Handy–Bessis bounds for the potential −0.5/r − 3r + r³ (three dimensions, ℓ = 0)

A particle in three dimensions has H = ½p² + V(r), with V = −0.5/r − 3r + r³ and ħ = m = 1. Its angular momentum is ℓ = 0. Bound the lowest level of this sector, E₀.

Bounds, including derived ones, are rounded outwards (lower ones down, upper ones up). Unless stated otherwise, widths come from the printed numbers.

The reduced radial function u obeys −0.5u″ + Uu = Eu, with U = V, and vanishes at the origin like r. The lowest state has no node, so μₜ = ∫rᵗ Gu dr, with G = r, are the moments of a positive measure. For a test function Gh, (H − E)Gh = GR with
  R = −0.5h″ − r⁻¹h′ + (r³ − 3r − 0.5r⁻¹ − E)h.
At E = E₀, ∫GRu dr = 0. Taking h = rᵗ gives
  μₜ₊₃ − 3μₜ₊₁ − Eμₜ − 0.5μₜ₋₁ − 0.5t(t + 1)μₜ₋₂ = 0
With μ₀ = 1, in terms of E, μ₁, μ₋₁ and μ₂,
  μ₃ = E + 3μ₁ + 0.5μ₋₁
  μ₄ = 0.5 + Eμ₁ + μ₋₁ + 3μ₂
  μ₅ = 3 + 3E + 9.5μ₁ + 1.5μ₋₁ + Eμ₂
  μ₆ = 1.5 + E² + 6μ₁ + 6Eμ₁ + 3μ₋₁ + 0.5Eμ₋₁ + 9.5μ₂

Their Hankel matrix must be positive, also when weighted by r⁻¹. For instance,
  μ₁μ₃ − μ₂² = Eμ₁ + 3μ₁² + 0.5μ₁μ₋₁ − μ₂² ≥ 0
  μ₂μ₄ − μ₃² = −E² − 6Eμ₁ + 0.5μ₂ − Eμ₋₁ − 9μ₁² + Eμ₁μ₂ − 3μ₁μ₋₁ + 3μ₂² + μ₂μ₋₁ − 0.25μ₋₁² ≥ 0
Where that fails, some h has R > 0, which the integral above forbids at E₀. At E = −1.7,
  h = r³ + 10r² − 70r + 100
  h′ = 3r² + 20r − 70
  h″ = 6r + 20
  R = r⁶ + 10r⁵ − 73r⁴ + 71.7r³ + 226.5r² − 430r + 175 + 20r⁻¹
R is positive for r > 0, with minimum 0.59 at r ≈ 1.07. As h > 0 too, the local energy E + R/h exceeds E, and E₀ > −1.7 (Barta).
At E = −0.9,
  h = r⁵ − 4r⁴ − 4r³ + 30r² − 16.3r − 24.5
  h′ = 5r⁴ − 16r³ − 12r² + 60r − 16.3
  h″ = 20r³ − 48r² − 24r + 60
  R = r⁸ − 4r⁷ − 7r⁶ + 42.9r⁵ − 8.4r⁴ − 131.1r³ + 117.9r² + 67.83r − 103.9 + 28.55r⁻¹
R is positive for r > 0, with minimum 0.23 at r ≈ 1.60. Here h changes sign at r ≈ 2.18. Kept only where h < 0, so that hR < 0, the test function is a trial state of energy below E, so E₀ < −0.9.
The table has the best bounds found as more moments are used, each with an exactly checked h. Diagonalization guides the search for E. The interval's width is relative to the first excitation energy in this sector, E₁ − E₀ ≈ 3.22.

moments up to | matrix size | E₀ | width | seconds
r⁴ | 3 | none | — | 0.02
r⁶ | 4 | [−1.54, 27.0] | 8.9 | 0.06
r⁸ | 5 | [−1.54, −0.97] | 0.18 | 0.05
r¹⁰ | 6 | [−1.192, −1.05] | 0.044 | 0.05
r¹² | 7 | [−1.170, −1.140] | 0.0093 | 0.07
r¹⁴ | 8 | [−1.1534, −1.1480] | 0.0017 | 0.08
r¹⁶ | 9 | [−1.15145, −1.1503] | 3.6×10⁻⁴ | 0.09
r²⁰ | 11 | [−1.151028, −1.150975] | 1.6×10⁻⁵ | 0.1
r²⁴ | 13 | [−1.15101909, −1.1510172] | 5.9×10⁻⁷ | 0.2
r²⁸ | 15 | [−1.15101863, −1.15101857] | 1.9×10⁻⁸ | 0.2

With moments up to r¹⁰: leaving out the matrix weighted by r⁻¹ changes the unrounded width by less than 3%. Any positive factor may multiply both the measure and the test function, which changes the recursion. With moments up to r¹⁰, and factors scaled to the diagonalized state's size:

factor | E₀ | width
exp(−0.6r) | [−1.178, −1.06] | 0.037
exp(−1.5r) | [−1.23, −1.128] | 0.032
exp(−4r) | [−1.23, −1.106] | 0.039
exp(−0.3r²) | [−1.167, −1.137] | 0.0093
exp(−0.7r²) | [−1.157, −1.1490] | 0.0025
exp(−2r²) | [−37.6, −0.98] | 11

With the factor exp(−0.7r²),
  R = −0.5h″ + (1.4r − r⁻¹)h′ + (r³ − 0.98r² − 3r + 2.1 − 0.5r⁻¹ − E)h
  μₜ₊₃ − 0.98μₜ₊₂ − 3μₜ₊₁ + [0.7(2t + 3) − E]μₜ − 0.5μₜ₋₁ − 0.5t(t + 1)μₜ₋₂ = 0
At E = −1.2,
  h = r⁵ − 34r³ + 84r² − 45r + 83
  h′ = 5r⁴ − 102r² + 168r − 45
  h″ = 20r³ − 204r + 168
  R = r⁸ − 0.98r⁷ − 37r⁶ + 127.62r⁵ − 25.82r⁴ − 394.9r³ + 583.06r² − 298.5r + 44.4 + 3.5r⁻¹
R is positive for r > 0, with minimum 0.26 at r ≈ 0.530. Also h > 0, so E₀ > −1.2.
At E = −1.12,
  h = r³ − 2.54r² + 1.24r − 2.9
  h′ = 3r² − 5.08r + 1.24
  h″ = 6r − 5.08
  R = r⁶ − 3.52r⁵ + 0.7292r⁴ + 10.9248r³ − 16.6688r² + 9.6988r − 2.338 + 0.21r⁻¹
R is positive for r > 0, with minimum 0.015 at r ≈ 0.841. Here h changes sign at r ≈ 2.51, so E₀ < −1.12.

moments up to | E₀ with this factor | width | seconds
r⁴ | ≤ 0.6 | — | 0.02
r⁶ | [−1.7, −1.126] | 0.18 | 0.03
r⁸ | [−1.181, −1.126] | 0.017 | 0.03
r¹⁰ | [−1.157, −1.1490] | 0.0025 | 0.04
r¹² | [−1.1518, −1.15071] | 3.4×10⁻⁴ | 0.05
r¹⁴ | [−1.151040, −1.15096] | 2.5×10⁻⁵ | 0.06
r¹⁶ | [−1.151030, −1.1510156] | 4.5×10⁻⁶ | 0.07
r²⁰ | [−1.15101874, −1.15101858] | 5.0×10⁻⁸ | 0.1

Together, these bounds put E₀ in [−1.15101863, −1.15101858]. E₀ is concave in the coefficient of r³ in V, with slope ⟨r³⟩. The same method gives E₀ ≥ −1.2415272 at 0.94 and E₀ ≥ −1.0657931 at 1.06. The chords to E₀ ≤ −1.15101858 at 1 put ⟨r³⟩ in [1.420, 1.509], and diagonalization gives 1.462.

Let E* be the lowest level for ℓ = 1. With test functions r² exp(−0.7r²) h,
  R = −0.5h″ + (1.4r − 2r⁻¹)h′ + (r³ − 0.98r² − 3r + 3.5 − 0.5r⁻¹ − E)h
  μₜ₊₃ − 0.98μₜ₊₂ − 3μₜ₊₁ + [0.7(2t + 5) − E]μₜ − 0.5μₜ₋₁ − 0.5t(t + 3)μₜ₋₂ = 0
  μ₃ = −3.5 + E + 3μ₁ + 0.5μ₋₁ + 0.98μ₂
  μ₄ = (−7325 + 2450E − 4900μ₁ + 2500Eμ₁ + 6225μ₋₁ + 9901μ₂)/2500
  μ₅ = (−1046425 + 495050E + 947400μ₁ + 122500Eμ₁ + 492525μ₋₁ + 65149μ₂ + 125000Eμ₂)/125000
At E = 0.13,
  h = r⁵ − 3.6r⁴ − 2.3r³ + 13.5r² − 7.3r + 24
  h′ = 5r⁴ − 14.4r³ − 6.9r² + 27r − 7.3
  h″ = 20r³ − 43.2r² − 13.8r + 27
  R = r⁸ − 4.58r⁷ − 1.772r⁶ + 36.924r⁵ − 46.422r⁴ − 44.957r³ + 133.225r² − 92.871r + 17.03 + 2.6r⁻¹
R is positive for r > 0, with minimum 0.014 at r ≈ 1.41. Also h > 0, so E* > 0.13.
At E = 0.26,
  h = r³ − r² − 2r − 4.5
  h′ = 3r² − 2r − 2
  h″ = 6r − 2
  R = r⁶ − 1.98r⁵ − 4.02r⁴ + 7.9r³ + 3.87r² − 4.28r − 8.58 + 6.25r⁻¹
R is positive for r > 0, with minimum 0.12 at r ≈ 0.929. Here h changes sign at r ≈ 2.51, so E* < 0.26.
Moments up to r²⁰ put E* in [0.14317741, 0.14317754], and E* − E₀ in [1.29419599, 1.29419617].